Which solvable potential comes closest to a Cornell potential with a Gaussian contact term for bottomonium?

In the continuum in three dimensions, H = −0.2∇² + V(r), in GeV and GeV⁻¹, for two quarks of mass 5, with V(r) = −0.5/r + 0.18r − 0.6e^(−r²). With n radial nodes, bound the levels (n = 0, ℓ = 0), (n = 1, ℓ = 0), (n = 0, ℓ = 2) and (n = 1, ℓ = 1) by pointwise comparison with solvable potentials. Errors, in brackets, are relative to the kinetic energy.

Bounds are rounded outwards (lower ones down, upper ones up). Errors and the gap come from the printed numbers.

Let U be V plus the centrifugal term. If U − W ≥ c everywhere, min–max puts each level above c plus W's level, and U − W ≤ c puts it below. Each c is proved in interval arithmetic, for rounded parameters. Only some of the forms tried are listed. On each side the last is the best, leaving aside any that barely improves on a simpler one. Errors are measured from the middle of the node count's interval.

For n = 0, ℓ = 0, U = −0.5/r + 0.18r − 0.6e^(−r²), and a validated node count gives −0.4401 < E < −0.4400, with a kinetic energy near 0.672.
- The Coulomb form, W = 0.2[s(s − 1)/r² − b/r], has the level 0.2[−b²/(2n + 2s)²]. With s = 1 and b = 3.56: W = −0.712/r and U − W ≥ 0.0408, tightest at r ≈ 0.56. Adding 0.2[−(3.56/2)²] ≈ −0.6337 gives E ≥ −0.593 (23%).
- The Pöschl–Teller form, W = 0.2[α²s(s − 1)/sinh²(αr) − α²b(b + 1) sech²(αr)], has the level 0.2[−α²(b − s − 2n)²] if b > s + 2n. With α = 1.7, s = 0.74 and b = 1.46: W = −0.1112072/sinh²(1.7r) − 2.0759448 sech²(1.7r) and U − W ≥ −0.287, tightest at r ≈ 0.17 and 0.85. Adding 0.2[−(1.7·0.72)²] ≈ −0.2996 gives E ≥ −0.587 (22%).
- From below, the search found no gain from moving s away from 1 in the Coulomb form.
- The oscillator form, W = 0.2[s(s − 1)/r² + b²r²], has the level 0.2[b(4n + 2s + 1)]. With s = 1 and b = 1.9: W = 0.722r² and U − W ≤ −1.2452, tightest at r ≈ 0.89. Adding 0.2[1.9·3] ≈ 1.1400 gives E ≤ −0.105 (50%).
- The trigonometric Rosen–Morse form, W = 0.2[s(s − 1)α²/sin²(αr) − bα cot(αr)], has the level 0.2[−b²/(2n + 2s)² + α²(n + s)²] inside a wall at π/α. With α = 1.3, s = 1.06 and b = 3.09: W = 0.0214968/sin²(1.3r) − 0.8034 cot(1.3r) and U − W ≤ −0.3407, tightest at r ≈ 0.22 and 1.0. Adding 0.2[1.378² − (3.09/2.12)²] ≈ −0.0451 gives E ≤ −0.385 (8.2%).
- From above, the search found no gain from moving s away from 1 in the oscillator form.
The gap is 30%. This is how far the two best curves lie from U:
r | 0.17 | 0.37 | 0.71 | 1.2 | 1.8
probability inside r | 2% | 15% | 50% | 86% | 98%
Pöschl–Teller, below | 0.0003 | 0.157 | 0.022 | 0.088 | 0.329
trigonometric Rosen–Morse, above | 0.024 | 0.028 | 0.024 | 0.015 | 0.456

For n = 1, ℓ = 0, U = −0.5/r + 0.18r − 0.6e^(−r²), and a validated node count gives 0.3761 < E < 0.3762, with a kinetic energy near 0.421.
- Coulomb, with s = 1 and b = 6.36: W = −1.272/r and U − W ≥ 0.7168, tightest at r ≈ 1.3. Adding 0.2[−(6.36/4)²] ≈ −0.5056 gives E ≥ 0.211 (39%).
- Pöschl–Teller, with α = 0.92, s = 0.67 and b = 3.27: W = −0.037427808/sinh²(0.92r) − 2.363639712 sech²(0.92r) and U − W ≥ 0.3257, tightest at r ≈ 0.18 and 2.2. Adding 0.2[−(0.92·0.6)²] ≈ −0.0609 gives E ≥ 0.264 (27%).
- Oscillator, with s = 1 and b = 0.486: W = 0.0472392r² and U − W ≤ −0.0439, tightest at r ≈ 2.7. Adding 0.2[0.486·7] ≈ 0.6804 gives E ≤ 0.637 (62%).
- Trigonometric Rosen–Morse, with α = 0.47, s = 1.31 and b = 5.29: W = 0.017941498/sin²(0.47r) − 0.49726 cot(0.47r) and U − W ≤ 0.4357, tightest at r ≈ 0.32 and 2.3. Adding 0.2[1.0857² − (5.29/4.62)²] ≈ −0.0265 gives E ≤ 0.410 (8.0%).

For n = 0, ℓ = 2, U = −0.5/r + 0.18r − 0.6e^(−r²) + 1.2/r², and a validated node count gives 0.57359 < E < 0.57360, with a kinetic energy near 0.377.
- Coulomb, with s = 3 and b = 7.73: W = 1.2/r² − 1.546/r and U − W ≥ 0.8656, tightest at r ≈ 2.3. Adding 0.2[−(7.73/6)²] ≈ −0.3320 gives E ≥ 0.533 (11%).
- Pöschl–Teller, with α = 0.21, s = 2.06 and b = 10.8: W = 0.019259352/sinh²(0.21r) − 1.1240208 sech²(0.21r) and U − W ≥ 1.23778, tightest at r ≈ 1.4 and 3.2. Adding 0.2[−(0.21·8.74)²] ≈ −0.67374 gives E ≥ 0.5640 (2.5%).
- Oscillator, with s = 3 and b = 0.484: W = 1.2/r² + 0.0468512r² and U − W ≤ −0.0411, tightest at r ≈ 2.7. Adding 0.2[0.484·7] ≈ 0.6776 gives E ≤ 0.637 (17%).
- Trigonometric Rosen–Morse, with α = 0.39, s = 3.13 and b = 6.15: W = 0.202807098/sin²(0.39r) − 0.4797 cot(0.39r) and U − W ≤ 0.47425, tightest at r ≈ 1.9 and 3.7. Adding 0.2[1.2207² − (6.15/6.26)²] ≈ 0.10499 gives E ≤ 0.5793 (1.5%).

For n = 1, ℓ = 1, U = −0.5/r + 0.18r − 0.6e^(−r²) + 0.4/r², and a validated node count gives 0.6483 < E < 0.6484, with a kinetic energy near 0.419.
- Coulomb, with s = 2 and b = 7.73: W = 0.4/r² − 1.546/r and U − W ≥ 0.8656, tightest at r ≈ 2.3. Adding 0.2[−(7.73/6)²] ≈ −0.3320 gives E ≥ 0.533 (28%).
- Pöschl–Teller, with α = 0.4, s = 1.45 and b = 5.87: W = 0.02088/sinh²(0.4r) − 1.2904608 sech²(0.4r) and U − W ≥ 0.7925, tightest at r ≈ 0.74 and 3.4. Adding 0.2[−(0.4·2.42)²] ≈ −0.1874 gives E ≥ 0.605 (10%).
- Oscillator, with s = 2 and b = 0.413: W = 0.4/r² + 0.0341138r² and U − W ≤ 0.071, tightest at r ≈ 3.3. Adding 0.2[0.413·9] ≈ 0.7434 gives E ≤ 0.815 (40%).
- Trigonometric Rosen–Morse, with α = 0.39, s = 2.24 and b = 6.48: W = 0.084494592/sin²(0.39r) − 0.50544 cot(0.39r) and U − W ≤ 0.5413, tightest at r ≈ 1.8 and 4.1. Adding 0.2[1.2636² − (6.48/6.48)²] ≈ 0.1193 gives E ≤ 0.661 (3.0%).

By these comparisons, the step from (n = 1, ℓ = 0) up to (n = 0, ℓ = 2) is between 0.15 and 0.32, which proves their order.